Where Temple's bound loses for ¹A₁′, ³E′ and ¹E′ in two electrons on six charges 2/3 (triangle with its midpoints, R = 2.5 bohr)

Two electrons move in the continuum around fixed point charges: X(1), X(2) and X(3) form an equilateral triangle of side 2R, and X(4), X(5) and X(6) are the midpoints of the sides opposite them, in that order, where R = 2.5. In atomic units Ĥ = h₁ + h₂ + 1/r₁₂, with h = −∇²/2 − (2/3)/r_X(1) − (2/3)/r_X(2) − (2/3)/r_X(3) − (2/3)/r_X(4) − (2/3)/r_X(5) − (2/3)/r_X(6). Energies omit the Coulomb energy among the centres, 9·(4/9)/2.5 + 3·(4/9)/4.33 + 3·(4/9)/5 ≈ 2.175. The point group is D3h, with X(1) at (2.89, 0, 0) and X(4) at (−1.44, 0, 0) and the others placed by symmetry. In each of the sectors ¹A₁′ (totally symmetric), ³E′ (transforming like x) and ¹E′, the levels are E₀ ≤ E₁ ≤ …, with each multiplet counted once. How is a trial function's residual spread over kinetic energy, and what does weighting it gain?

Bounds are rounded outwards (lower ones and ρ down, upper ones up), and gaps and percentages come from the printed numbers. Gaps, w and w·m are rounded up, and shares of ‖r‖² down.

Certified lower bounds on the levels of h include −1.5558 (1a₁′), −1.2202 (1e′), −0.9056 (2a₁′), −0.8867 (2e′) and −0.6382 (3e′). Their sums bound the levels of Ĥ, as the repulsion is positive. Bazley's projection, 1/r₁₂ ≥ (Q r₁₂ Q)⁻¹ with Q spanned by the pairs of 34 orbitals, restores part of it:

sector | some low configurations without repulsion | Bazley's E₀ ≥ | Bazley's E₁ ≥
¹A₁′ | (1a₁′)² −3.1116, 1a₁′ 2a₁′ −2.4614, (1e′)² −2.4404 | −2.6781 | −2.1435
³E′ | 1a₁′ 1e′ −2.7760, 1a₁′ 2e′ −2.4425, 1a₁′ 3e′ −2.1940 | −2.4702 | −2.1449
¹E′ | 1a₁′ 1e′ −2.7760, 1a₁′ 2e′ −2.4425, (1e′)² −2.4404 | −2.3541 | −2.1820

For a normalized ψ of K symmetrized correlated Gaussians, λ = ⟨Ĥ⟩ is an upper bound and r = (Ĥ − λ)ψ is the residual. If λ < ρ ≤ E₁, then (Ĥ − E₀)(Ĥ − ρ) ≥ 0, which gives Temple's E₀ ≥ λ − ‖r‖²/(ρ − λ). Even with half its kinetic energy, h is certified to stay above −1.85. So with T the electrons' kinetic energy and any s > 0, Ĥ + c ≥ (T + s)/2 for c = 3.7 + s/2. Dividing the product by Ĥ + c discounts the residual's short wavelengths, and gives the weighted bound E₀ ≥ λ − μ(ρ + c)/(ρ − λ) for a certified μ ≥ 2⟨r|(T + s)⁻¹|r⟩. Both norms are rounded up far enough to cover the rounding of λ.

Both norms come from m(t) = ⟨r|exp(−tT)|r⟩, in which kinetic energies above about 1/t are damped: ‖r‖² = m(0), and μ must be at least 2∫exp(−st)m(t)dt over t > 0. That integrand is convex, so trapezoids overestimate it, and any μ ≥ Σ w·m will do. The weight w is exp(−st) times the lengths of the intervals beside t, with 2/s for the unbounded one. Each sector's first table has m for several bases, and that sum for the largest, all rounded up. Its second compares some smaller bases' gaps with their error, estimated by the height δ of their λ above the best one.

¹A₁′ has ρ = −2.144, s = 0.5 and c = 3.95:

t | m, K = 8 | m, K = 32 | m, K = 128 | w | w·m
0 | 0.119 | 0.0323 | 0.00437 | 0.000100 | 4.37×10⁻⁷
0.0001 | not computed | not computed | 0.000334 | 0.000500 | 1.67×10⁻⁷
0.0005 | not computed | 0.00936 | 0.000134 | 0.00190 | 2.55×10⁻⁷
0.002 | 0.0661 | 0.00356 | 5.47×10⁻⁵ | 0.00950 | 5.20×10⁻⁷
0.01 | 0.0308 | 0.00127 | 1.73×10⁻⁵ | 0.0478 | 8.27×10⁻⁷
0.05 | 0.00858 | 0.000372 | 5.19×10⁻⁶ | 0.186 | 9.66×10⁻⁷
0.2 | 0.00234 | 8.80×10⁻⁵ | 1.21×10⁻⁶ | 0.860 | 1.05×10⁻⁶
1 | 0.000201 | 7.69×10⁻⁶ | 7.70×10⁻⁸ | 2.92 | 2.25×10⁻⁷

The sum is at most 4.45×10⁻⁶. With μ = 4.45×10⁻⁶ and λ = −2.6668734 the gap is 4.45×10⁻⁶·1.806/0.5228734 ≤ 0.0000154, against Temple's 0.00437/0.5228734 ≤ 0.00836. So E₀ ∈ [−2.6668888, −2.6668734].

K | λ | δ | ‖r‖² | μ | Temple gap/δ | weighted gap/δ
2 | −2.637 | 0.0299 | 0.246 | 0.0623 | 17 | 7.6
4 | −2.6532 | 0.0137 | 0.213 | 0.0304 | 31 | 7.9
8 | −2.6641 | 0.00277 | 0.119 | 0.00655 | 83 | 8.2
16 | −2.66623 | 0.000643 | 0.0561 | 0.00165 | 167 | 8.9
32 | −2.66676 | 0.000113 | 0.0323 | 0.000298 | 547 | 9.1

³E′ has ρ = −2.145, s = 0.5 and c = 3.95:

t | m, K = 8 | m, K = 32 | m, K = 128 | w | w·m
0 | 0.138 | 0.0472 | 0.00898 | 0.000100 | 8.98×10⁻⁷
0.0001 | not computed | not computed | 0.00152 | 0.000500 | 7.60×10⁻⁷
0.0005 | not computed | not computed | 0.000553 | 0.00190 | 1.06×10⁻⁶
0.002 | not computed | 0.00968 | 0.000230 | 0.00950 | 2.19×10⁻⁶
0.01 | 0.0484 | 0.00325 | 7.52×10⁻⁵ | 0.0478 | 3.60×10⁻⁶
0.05 | 0.0170 | 0.00113 | 2.29×10⁻⁵ | 0.186 | 4.26×10⁻⁶
0.2 | 0.00511 | 0.000301 | 5.70×10⁻⁶ | 0.860 | 4.91×10⁻⁶
1 | 0.000531 | 2.50×10⁻⁵ | 3.98×10⁻⁷ | 2.92 | 1.17×10⁻⁶

The sum is at most 1.89×10⁻⁵. With μ = 1.89×10⁻⁵ and λ = −2.466058 the gap is 1.89×10⁻⁵·1.805/0.321058 ≤ 0.000107, against Temple's 0.00898/0.321058 ≤ 0.0280. So E₀ ∈ [−2.466165, −2.466058].

K | λ | δ | ‖r‖² | μ | Temple gap/δ | weighted gap/δ
2 | −2.415 | 0.0511 | 0.234 | 0.0868 | 17 | 11
4 | −2.447 | 0.0191 | 0.207 | 0.0376 | 36 | 12
8 | −2.4605 | 0.00556 | 0.138 | 0.0129 | 79 | 13
16 | −2.4646 | 0.00146 | 0.0794 | 0.00345 | 170 | 13
32 | −2.46572 | 0.000338 | 0.0472 | 0.000885 | 435 | 15

¹E′ has ρ = −2.182, s = 0.5 and c = 3.95:

t | m, K = 8 | m, K = 32 | m, K = 128 | w | w·m
0 | 0.168 | 0.0542 | 0.0112 | 0.000500 | 5.60×10⁻⁶
0.0005 | not computed | not computed | 0.00114 | 0.00200 | 2.28×10⁻⁶
0.002 | not computed | 0.0150 | 0.000501 | 0.00950 | 4.76×10⁻⁶
0.01 | 0.0801 | 0.00584 | 0.000165 | 0.0478 | 7.89×10⁻⁶
0.05 | 0.0335 | 0.00223 | 4.71×10⁻⁵ | 0.186 | 8.77×10⁻⁶
0.2 | 0.00910 | 0.000629 | 1.13×10⁻⁵ | 0.860 | 9.72×10⁻⁶
1 | 0.00113 | 6.35×10⁻⁵ | 8.52×10⁻⁷ | 2.92 | 2.49×10⁻⁶

The sum is at most 4.16×10⁻⁵. With μ = 4.16×10⁻⁵ and λ = −2.341836 the gap is 4.16×10⁻⁵·1.768/0.159836 ≤ 0.000461, against Temple's 0.0112/0.159836 ≤ 0.0701. So E₀ ∈ [−2.342297, −2.341836].

K | λ | δ | ‖r‖² | μ | Temple gap/δ | weighted gap/δ
1 | −2.260 | 0.0818 | 0.291 | 0.144 | 46 | 40
2 | −2.280 | 0.0618 | 0.263 | 0.109 | 43 | 32
4 | −2.306 | 0.0358 | 0.226 | 0.0613 | 51 | 24
8 | −2.330 | 0.0118 | 0.168 | 0.0230 | 96 | 23
16 | −2.3386 | 0.00324 | 0.0840 | 0.00709 | 166 | 25

At most 2.72 m(t) of ‖r‖² can lie at kinetic energies T < 1/t, so the rest lies higher. That share is shown for the largest basis, using a lower bound on its ‖r‖². The table also gives the factors by which the error and the two norms fall as K grows, and the enclosure's width relative to the ionization energy (the ion's ground energy, from a separate trial function, less this level's upper bound: −1.556 + 2.666 = 1.110 for ¹A₁′, −1.556 + 2.466 = 0.910 for ³E′, −1.556 + 2.341 = 0.785 for ¹E′).

sector | share of ‖r‖² | K | δ falls by | μ by | ‖r‖² by | width | seconds for the largest basis
¹A₁′ | 1 − 2.72·0.000334/0.00436 ≥ 79% at T > 10000 | 8 → 32 | 25 | 22 | 3.7 | 0.0014% | 86
³E′ | 1 − 2.72·0.000553/0.00897 ≥ 83% at T > 2000 | 8 → 32 | 16 | 15 | 2.9 | 0.012% | 92
¹E′ | 1 − 2.72·0.00114/0.0111 ≥ 72% at T > 2000 | 4 → 16 | 11 | 8.6 | 2.7 | 0.059% | 82